Band bottom of a centred rectangular array of antidots with plane group c2mm

A particle in the infinite continuum has H = −∇²/(4π²) + V. The cell is spanned by perpendicular vectors of lengths 1 and 1.5, with the extra translation (1/2, 1/2). With centres in fractional coordinates, V = 6 in a disc of radius 0.13 centred at (0, 0); V = 6 in discs of radius 0.06 centred at (0.2, 0.15), (0.2, 0.85), (0.3, 0.35) and (0.3, 0.65); and V = 0 elsewhere. Bound its least energy E₀.

Bounds are rounded outwards (lower ones down, upper ones up), and each term in a sum's upper bound is rounded up. Percentage widths come from the printed numbers.

The discs fill f = 2×π×0.13²/1.5 ≈ 0.07079 and 8×π×0.06²/1.5 ≈ 0.060319 of the cell. So ⟨V⟩ ≈ 0.78665, its variance is σ² ≈ 4.101, and 0 ≤ E₀ ≤ 0.787. Wave vectors are listed in the reciprocal basis, so exp(2πi G·r) is periodic for integers G = (h, j) with h + j even, and |G|² = h² + (4/9)j². The ground state is periodic, and every wave but the constant has kinetic energy t = |G|² ≥ 13/9. Temple's bound is ⟨V⟩ − σ²/(13/9 − ⟨V⟩) ≥ −5.45, no better than min V. Capping all those t at 13/9 lowers H to 13/9 + V minus 13/9 times the projector on the constant. So E is a lower bound if 13/9 + V − E is positive, with harmonic mean at least 13/9. At E = 0.155 that mean is 1/(0.07079/(13/9 + 5.845) + 0.060319/(13/9 + 5.845) + 0.868891/(13/9 − 0.155)) ≈ 1.4454.

The Fourier coefficients are V(G) = Σ V f F S, where F = 2J₁(x)/x at x = 2π|G| × radius, and S is the mean of exp(−2πi G·r) over the centres. Let w sum |V(G)|² over a set of equivalent G, so that by Parseval the w total σ². Off the constant, H ≥ t, so by the Schur complement any E below 13/9 with Σ w/(t − E) ≤ ⟨V⟩ − E is a lower bound. Try E = −0.102, with F and w calculated from unrounded values:

G | count | t | x | F | S | w | w/(t + 0.102) ≤
(1, 1) | 4 | 13/9 | 0.98, 0.45 | 0.884, 0.975 | 1, 0.182 | 0.77318 | 0.5000
(0, 2) | 2 | 16/9 | 1.09, 0.50 | 0.859, 0.969 | 1, −0.309 | 0.1315 | 0.0700
(2, 0) | 2 | 4 | 1.63, 0.75 | 0.702, 0.931 | 1, −0.809 | 0.00130 | 0.0004
(1, 3) | 4 | 5 | 1.83, 0.84 | 0.637, 0.914 | 1, −0.294 | 0.1203 | 0.0236
(2, 2) | 4 | 52/9 | 1.96, 0.91 | 0.590, 0.901 | 1, 0.25 | 0.44073 | 0.0750
(0, 4) | 2 | 64/9 | 2.18, 1.01 | 0.513, 0.879 | 1, −0.809 | 0.00309 | 0.0005
(3, 1) | 4 | 85/9 | 2.51, 1.16 | 0.394, 0.841 | 1, −0.476 | 0.00204 | 0.0003
(2, 4) | 4 | 100/9 | 2.72, 1.26 | 0.319, 0.815 | 1, 0.655 | 0.43213 | 0.0386

The remaining 2.1967, or 54% of σ², has t ≥ 109/9 and adds at most 0.1799. The total, 0.8883, is under ⟨V⟩ − E ≥ 0.8886, so E₀ ≥ −0.102, which is worse than 0.155, and even than min V.

Now keep all waves below t = Λ, and write [g] for a function's matrix in them. Schur's bound subtracts ([V²] − [V]²)/(Λ − E) from [V]. Capping the kinetic energy at Λ replaces [V] by [1/(Λ + V − E)]⁻¹ − Λ + E, since a positive g is at least [1/g]⁻¹. Either way, E is a lower bound if t plus that matrix has no eigenvalue below E.

waves | Λ | Ritz (upper) | Schur | capped | width/(⟨V⟩ − E₀) | time
1 | 13/9 | 0.79 | −0.94 | 0.15 | 162% | 5 ms
7 | 4 | 0.47 | −0.03 | 0.26 | 53% | 5 ms
23 | 100/9 | 0.431 | 0.317 | 0.353 | 20% | 7 ms
69 | 277/9 | 0.397 | 0.382 | 0.383 | 3.5% | 16 ms
201 | 85 | 0.3921 | 0.3892 | 0.3893 | 0.71% | 71 ms
597 | 256 | 0.39143 | 0.39089 | 0.39089 | 0.14% | 0.7 s

So 0.39089 ≤ E₀ ≤ 0.39143. From 69 waves on, the width falls about as Λ^−1.5. The Ritz state has kinetic energy 0.19, and 0.75% and 2.6% of its weight in the two sets of discs, which fill 7.1% and 6.0%.

Second-order perturbation theory has Σw/t ≈ 0.53528 + 0.07397 + 0.00033 + 0.02406 + 0.07628 + 0.00043 + 0.00022 + 0.03889, plus at most 0.1814. Its energy, in [−0.145, 0.038], is provably too low.

At other strengths:

V scaled by | ⟨V⟩ | capped, one wave | E₀ from 201 waves
−1 | −0.787 | −4.793 | [−2.567, −2.553]
0.25 | 0.197 | 0.099 | [0.1557, 0.1561]
1 | 0.787 | 0.155 | [0.3893, 0.3921]
4 | 3.147 | 0.179 | [0.636, 0.649]